LiH₄⁶⁺ as a regular pentagon, lowest π state: a lower bound from the local energy of a combination of Slater functions

An electron moves around these fixed nuclei, with positions (x, y, z) in bohr:
  1: charge 3 at (0.19, 0, 0)
  2: charge 1 at (−0.63, 1.13, 0)
  3: charge 1 at (−1.96, 0.7, 0)
  4: charge 1 at (−1.96, −0.7, 0)
  5: charge 1 at (−0.63, −1.13, 0)
E is the lowest level that is odd in z. In atomic units, without the constant repulsion between the nuclei, H = −∇²/2 + V, where V is the sum over the nuclei of −(charge)/(distance from the nucleus). The lowest such state is χ = z times a positive function, as it has no nodes beyond those that its symmetry forces. Since ∇²χ = 0, ∇²(χf) = χΔf, where Δf = ∇²f + 2∇χ·∇f/χ.
A variational calculation with many Gaussians gives E ≈ −3.1669 (computed). The task is to prove a lower bound without a basis set.

Terms that are alike share a coefficient, and are written as sums:
  Σ is over all the nuclei
  Σ_A is over nucleus 1
  Σ_B is over nuclei 2 and 5
  Σ_C is over nuclei 3 and 4
  Σ_K is over the pairs (1, 2) and (1, 5), 1.4 apart
  Σ_L is over the pairs (2, 3) and (5, 4), 1.4 apart
  Σ_M is over the pair (3, 4), 1.4 apart
Inside a sum, a is the electron's distance from the first nucleus and b from the second. So |∇a| = 1 and Δa = 4/a, and c = ∇a·∇b is the cosine of the angle between the directions to the two nuclei. Also r² = x² + y² + z².

For a positive function P, which may have cusps but no kink across a surface, the local energy of φ = χP is
  W = Hφ/φ = V − ΔP/(2P).
For any state ψ of this symmetry, integration by parts gives ⟨ψ|H − W|ψ⟩ = ∫|∇ψ − ψ∇φ/φ|²/2 ≥ 0, so E ≥ inf W (Barta's inequality). If P is a linear combination of fixed functions, W ≥ a given bound is one linear constraint on the coefficients for each point, so the best bound comes from linear programs, and needs no integrals. Only a few constraints are active. Adding a multiple of f to P changes W at the rate ((V − W)f − Δf/2)/P. The sum of these rates, weighted by the active constraints' Lagrange multipliers, is the rate at which the best bound starts to change, so it gives the coefficient's sign. The exception is an f that outgrows P far away, as a negative coefficient would then make P negative. Limits are for ε → 0⁺. Where W diverges, the constraint is that its leading coefficient is not negative, and the rates are those of that coefficient. The rates use the printed coefficients. Multipliers and optimized values are only computed. The multipliers add up to 1, apart from those where W diverges, and negligible ones are left out. “Proved” means that P > 0 and W ≥ the bound were verified for all configurations by interval arithmetic on boxes, with 1/r as a coordinate far away, and with each pole bounded through its coefficient. Proved bounds are rounded down, and the gaps and their percentages come from the bounds and E as printed.

Far away, W tends to −k²/2 if P falls off as exp(−kr), so the bound can only approach E if k ≤ √(−2E) ≈ 2.52. Start with equal orbitals on all the nuclei, P = Σ(exp(−2.1a)). At a nucleus, W has a pole with coefficient 4.2/P minus the charge. For one nucleus of each kind:
  nucleus 1: P ≈ 1.124, coefficient 0.737
  nucleus 2: P ≈ 1.124, coefficient 2.737
  nucleus 3: P ≈ 1.123, coefficient 2.740
No pole is negative, and E ≥ −4.87 is proved, which leaves a gap of 1.7 to the computed E. W is lowest at (−0.6, 0, 0), 0.79 from nucleus 1, which is constraint (1).

Each new term comes from a scan of simple ones, with exponents and constants sized from the variational calculation. Every candidate in turn is added, with all the coefficients roughly optimized, and is set aside if that fails or makes them very large. One of the rest is picked by how close its bound comes to the computed E, with a penalty for a long formula. The other candidates shown are sampled afterwards, favouring those that gain, but leaving out any that beat it or nearly tie. Pairs of the candidates shown are tried too, though some may be skipped. A pair is kept only if it looks clearly better than those tried that include the term picked and have no tiny coefficient. The search also tries dropping a term that it added earlier. These tries are reported only when they are adopted.

Round 1. About 110 candidates are tried for a term βf, including these:
  f = x exp(−2.1√(1 + r²))/(1 + r²), Δf = (−14.7x/((1 + r²)√(1 + r²)) − 14x/(1 + r²)² + 4.41r²x/(1 + r²)² + 10.5r²x/((1 + r²)²√(1 + r²)) + 8r²x/(1 + r²)³) exp(−2.1√(1 + r²)).
  f = exp(−3√(1 + r²)), Δf = (9r²/(1 + r²) + 3r²/((1 + r²)√(1 + r²)) − 15/√(1 + r²)) exp(−3√(1 + r²)).
  f = Σ_M((a² − b²) exp(−3a) + (b² − a²) exp(−3b)), Δf = Σ_M((−24a + 12b²/a + 9a² − 9b² + 12bc) exp(−3a) + (12a²/b − 24b − 9a² + 12ac + 9b²) exp(−3b)).
  f = Σ_K(exp(−1.05a − 1.05b)/(a + b)), Δf = Σ_K((−4.2/(a(a + b)) − 4.2/(b(a + b)) + 2.205(1 + c)/(a + b) − 4/(a(a + b)²) − 4/(b(a + b)²) + 4.2(1 + c)/(a + b)² + 4(1 + c)/(a + b)³) exp(−1.05a − 1.05b)).
With all the coefficients optimized again:
  f | rate at (1) | best β | bound
  x exp(−2.1√(1 + r²))/(1 + r²) | −0.57 | −2.5 | −4.11
  exp(−3√(1 + r²)) | 0.19 | 5.6 | −4.37
  Σ_M((a² − b²) exp(−3a) + (b² − a²) exp(−3b)) | 0.17 | 0.28 | −4.83
  Σ_K(exp(−1.05a − 1.05b)/(a + b)) | 0.63 | 5.6 | −4.34
Keep x exp(−2.1√(1 + r²))/(1 + r²), so that P = Σ(exp(−2.1a)) + βx exp(−2.1√(1 + r²))/(1 + r²).
With β = −2.5, E ≥ −4.12 is proved, which leaves a gap of 0.95.
At the optimum, the active constraints are:
  (1) (−1.04, 0, 0), 1.2 from nuclei 1, 2, 3, 4 and 5: multiplier 0.6
  (2) (0.3, 0.6, 0), 0.61 from nucleus 1: multiplier 0.4

Round 2. About 110 candidates are tried for a term γf, including these:
  f = Σ_C(a² exp(−2.1a)), Δf = Σ_C((10 − 16.8a + 4.41a²) exp(−2.1a)). It outgrows P far away, so γ ≥ 0.
  f = Σ_A(exp(−2.1a)/(3 + a)), Δf = Σ_A((−8.4/(a(3 + a)) + 4.41/(3 + a) − 4/(a(3 + a)²) + 4.2/(3 + a)² + 2/(3 + a)³) exp(−2.1a)).
  f = x exp(−2.1√(5 + r²))/(5 + r²), Δf = (−14.7x/((5 + r²)√(5 + r²)) − 14x/(5 + r²)² + 4.41r²x/(5 + r²)² + 10.5r²x/((5 + r²)²√(5 + r²)) + 8r²x/(5 + r²)³) exp(−2.1√(5 + r²)).
  f = Σ_A(exp(−2.1a)), Δf = Σ_A((4.41 − 8.4/a) exp(−2.1a)).
With all the coefficients optimized again:
  f | rates at (1), (2) | weighted sum | best γ | bound
  Σ_C(a² exp(−2.1a)) | −0.20, −0.52 | −0.33 | no gain (meaning under about 1% of what is left to gain)
  Σ_A(exp(−2.1a)/(3 + a)) | −0.026, 0.38 | 0.14 | 12 | −3.90
  x exp(−2.1√(5 + r²))/(5 + r²) | −0.0031, 0.0010 | −0.0015 | −18 | −4.08
  Σ_A(exp(−2.1a)) | −0.083, 1.2 | 0.43 | 3.1 | −3.88
Keep Σ_A(exp(−2.1a)), so that P = Σ(exp(−2.1a)) + βx exp(−2.1√(1 + r²))/(1 + r²) + γ Σ_A(exp(−2.1a)).
With γ = 3 and β = −11, E ≥ −3.89 is proved, which leaves a gap of 0.72.

Round 3. So far k = 2.1. Try other values in P = Σ(exp(−ka)) + βx exp(−k√(1 + r²))/(1 + r²) + γ Σ_A(exp(−ka)), optimizing the coefficients for each:
  k = 1.8: −3.89
  k = 2: −3.87
  k = 2.1: −3.88
  k = 2.3: −3.93
  k = 2.5: −4.04
Keep k = 2, so that P = Σ(exp(−2a)) + βx exp(−2√(1 + r²))/(1 + r²) + γ Σ_A(exp(−2a)).
With γ = 3 and β = −10, E ≥ −3.89 is proved, which leaves a gap of 0.72.

Round 4. About 110 candidates are tried for a term δf, including these:
  f = Σ_K(exp(−1.6a − 0.4b)), Δf = Σ_K((−6.4/a − 1.6/b + 0.16(17 + 8c)) exp(−1.6a − 0.4b)).
  f = exp(−2√(5 + r²)), Δf = (4r²/(5 + r²) + 2r²/((5 + r²)√(5 + r²)) − 10/√(5 + r²)) exp(−2√(5 + r²)).
  f = Σ_M((a − b)² exp(−a − b)), Δf = Σ_M((8(a − b)/a − 4(a − b)²/a − 8(a − b)/b − 4(a − b)²/b + 4(1 − c) + 2(1 + c)(a − b)²) exp(−a − b)).
  f = Σ_K(b exp(−2a)), Δf = Σ_K((4/b − 8b/a + 4b − 4c) exp(−2a)). It outgrows P far away, so δ ≥ 0.
  f = Σ_K(exp(−a − 2b)), Δf = Σ_K((−4/a − 8/b + 5 + 4c) exp(−a − 2b)).
With all the coefficients optimized again:
  f | best δ | bound
  Σ_K(exp(−1.6a − 0.4b)) | no gain
  exp(−2√(5 + r²)) | −6.6 | −3.85
  Σ_M((a − b)² exp(−a − b)) | −1.4 | −3.69
  Σ_K(b exp(−2a)) | no gain
  Σ_K(exp(−a − 2b)) | −0.68 | −3.86
Keep Σ_M((a − b)² exp(−a − b)), so that P = Σ(exp(−2a)) + βx exp(−2√(1 + r²))/(1 + r²) + γ Σ_A(exp(−2a)) + δ Σ_M((a − b)² exp(−a − b)).
With δ = −1.4, γ = 1.7 and β = −5, E ≥ −3.7 is proved, which leaves a gap of 0.53.
At the optimum, the active constraints are:
  (1) (−1.1, 0.4, 0), 0.87 from nucleus 2: multiplier 0.63
  (2) (0.31, 0.77, 0), 0.78 from nucleus 1: multiplier 0.33
  (3) (−1.5, 0.8, 0), 0.47 from nucleus 3: multiplier 0.04

Round 5. About 110 candidates are tried for a term ηf, including these:
  f = Σ_K(b exp(−2a)). It outgrows P far away, so η ≥ 0.
  f = Σ_M(ab exp(−3a − 3b)), Δf = Σ_M((4a/b + 4b/a − 6a(3 + c) − 6b(3 + c) + 2c + 18ab(1 + c)) exp(−3a − 3b)).
  f = Σ_L(exp(−a − 2b)), Δf = Σ_L((−4/a − 8/b + 5 + 4c) exp(−a − 2b)).
  f = Σ_A(a² exp(−6a)), Δf = Σ_A((10 − 48a + 36a²) exp(−6a)).
  f = z² exp(−3√(5 + r²)), Δf = (6 + 9r²z²/(5 + r²) + 3r²z²/((5 + r²)√(5 + r²)) − 27z²/√(5 + r²)) exp(−3√(5 + r²)).
With all the coefficients optimized again:
  f | rates at (1), (2), (3) | weighted sum | best η | bound
  Σ_K(b exp(−2a)) | −0.46, 0.22, −0.32 | −0.23 | no gain
  Σ_M(ab exp(−3a − 3b)) | 0.00066, −0.000032, 0.0093 | 0.00078 | no gain
  Σ_L(exp(−a − 2b)) | 0.22, −0.021, 2.5 | 0.23 | 1.7 | −3.59
  Σ_A(a² exp(−6a)) | −0.0040, 0.018, −0.00085 | 0.0034 | 3.9 | −3.68
  z² exp(−3√(5 + r²)) | −0.0022, −0.0035, −0.0014 | −0.0026 | −33 | −3.60
Keep Σ_L(exp(−a − 2b)), so that P = Σ(exp(−2a)) + βx exp(−2√(1 + r²))/(1 + r²) + γ Σ_A(exp(−2a)) + δ Σ_M((a − b)² exp(−a − b)) + η Σ_L(exp(−a − 2b)).
With η = 2, δ = −2, γ = 5 and β = −10, E ≥ −3.6 is proved, which leaves a gap of 0.43.

Round 6. About 110 candidates are tried for a term ζf, including these:
  f = Σ_B(a exp(−6a)), Δf = Σ_B((4/a − 36 + 36a) exp(−6a)).
  f = Σ_A(a exp(−6a)), Δf = Σ_A((4/a − 36 + 36a) exp(−6a)).
  f = Σ_M(b exp(−2a) + a exp(−2b)), Δf = Σ_M((4/b − 8b/a + 4b − 4c) exp(−2a) + (4/a − 8a/b + 4a − 4c) exp(−2b)). It outgrows P far away, so ζ ≥ 0.
  f = Σ_A(a² exp(−6a)).
  f = Σ_A(a exp(−3a)), Δf = Σ_A((4/a − 18 + 9a) exp(−3a)).
  f = Σ_L(exp(−3a − 3b)), Δf = Σ_L((−12/a − 12/b + 18 + 18c) exp(−3a − 3b)).
  f = Σ_K((a − b)² exp(−a − b)), Δf = Σ_K((8(a − b)/a − 4(a − b)²/a − 8(a − b)/b − 4(a − b)²/b + 4(1 − c) + 2(1 + c)(a − b)²) exp(−a − b)).
With all the coefficients optimized again:
  f | best ζ | bound
  Σ_B(a exp(−6a)) | −2.6 | −3.57
  Σ_A(a exp(−6a)) | −14 | −3.53
  Σ_M(b exp(−2a) + a exp(−2b)) | no gain
  Σ_A(a² exp(−6a)) | no gain
  Σ_A(a exp(−3a)) | 3.0 | −3.53
  Σ_L(exp(−3a − 3b)) | −5.2 | −3.58
  Σ_K((a − b)² exp(−a − b)) | −1.3 | −3.48
Keep Σ_K((a − b)² exp(−a − b)), so that P = Σ(exp(−2a)) + βx exp(−2√(1 + r²))/(1 + r²) + γ Σ_A(exp(−2a)) + δ Σ_M((a − b)² exp(−a − b)) + η Σ_L(exp(−a − 2b)) + ζ Σ_K((a − b)² exp(−a − b)).
With ζ = −1.3, η = 3, δ = −1.99, γ = 5 and β = −7.9, E ≥ −3.49 is proved, which leaves a gap of 0.32.

Round 7. About 110 candidates are tried for a term κf, including these:
  f = Σ_M(exp(−2b)/(3 + a) + exp(−2a)/(3 + b)), Δf = Σ_M((−8/(a(3 + b)) + 4/(3 + b) − 4/(b(3 + b)²) + 4c/(3 + b)² + 2/(3 + b)³) exp(−2a) + (−8/(b(3 + a)) + 4/(3 + a) − 4/(a(3 + a)²) + 4c/(3 + a)² + 2/(3 + a)³) exp(−2b)).
  f = Σ_M(exp(−2b)/(1 + a) + exp(−2a)/(1 + b)), Δf = Σ_M((−8/(a(1 + b)) + 4/(1 + b) − 4/(b(1 + b)²) + 4c/(1 + b)² + 2/(1 + b)³) exp(−2a) + (−8/(b(1 + a)) + 4/(1 + a) − 4/(a(1 + a)²) + 4c/(1 + a)² + 2/(1 + a)³) exp(−2b)).
  f = x² exp(−2√(1 + r²))/(1 + r²), Δf = (2/(1 + r²) − 18x²/((1 + r²)√(1 + r²)) − 18x²/(1 + r²)² + 4r²x²/(1 + r²)² + 10r²x²/((1 + r²)²√(1 + r²)) + 8r²x²/(1 + r²)³) exp(−2√(1 + r²)).
  f = x² exp(−3√(1 + r²)), Δf = (2 + 9r²x²/(1 + r²) + 3r²x²/((1 + r²)√(1 + r²)) − 27x²/√(1 + r²)) exp(−3√(1 + r²)).
  f = Σ_M((a + b) exp(−a − b)), Δf = Σ_M((4/a + 4/b − 12 − 4a/b − 4b/a + 2a + 2b − 4c + 2ac + 2bc) exp(−a − b)). It outgrows P far away, so κ ≥ 0.
With all the coefficients optimized again:
  f | best κ | bound
  Σ_M(exp(−2b)/(3 + a) + exp(−2a)/(3 + b)) | no gain
  Σ_M(exp(−2b)/(1 + a) + exp(−2a)/(1 + b)) | no gain
  x² exp(−2√(1 + r²))/(1 + r²) | 4.4 | −3.41
  x² exp(−3√(1 + r²)) | 8.4 | −3.40
  Σ_M((a + b) exp(−a − b)) | 0.40 | −3.47
Keep x² exp(−3√(1 + r²)), so that P = Σ(exp(−2a)) + βx exp(−2√(1 + r²))/(1 + r²) + γ Σ_A(exp(−2a)) + δ Σ_M((a − b)² exp(−a − b)) + η Σ_L(exp(−a − 2b)) + ζ Σ_K((a − b)² exp(−a − b)) + κx² exp(−3√(1 + r²)).
With κ = 8, ζ = −0.9, η = 3, δ = −1.9, γ = 6 and β = −9, E ≥ −3.42 is proved, which leaves a gap of 0.25.

In all, P = Σ(exp(−2a)) − 9x exp(−2√(1 + r²))/(1 + r²) + 6 Σ_A(exp(−2a)) − 1.9 Σ_M((a − b)² exp(−a − b)) + 3 Σ_L(exp(−a − 2b)) − 0.9 Σ_K((a − b)² exp(−a − b)) + 8x² exp(−3√(1 + r²))
gives E ≥ −3.42. The gap is 8.0% of the binding energy, −E.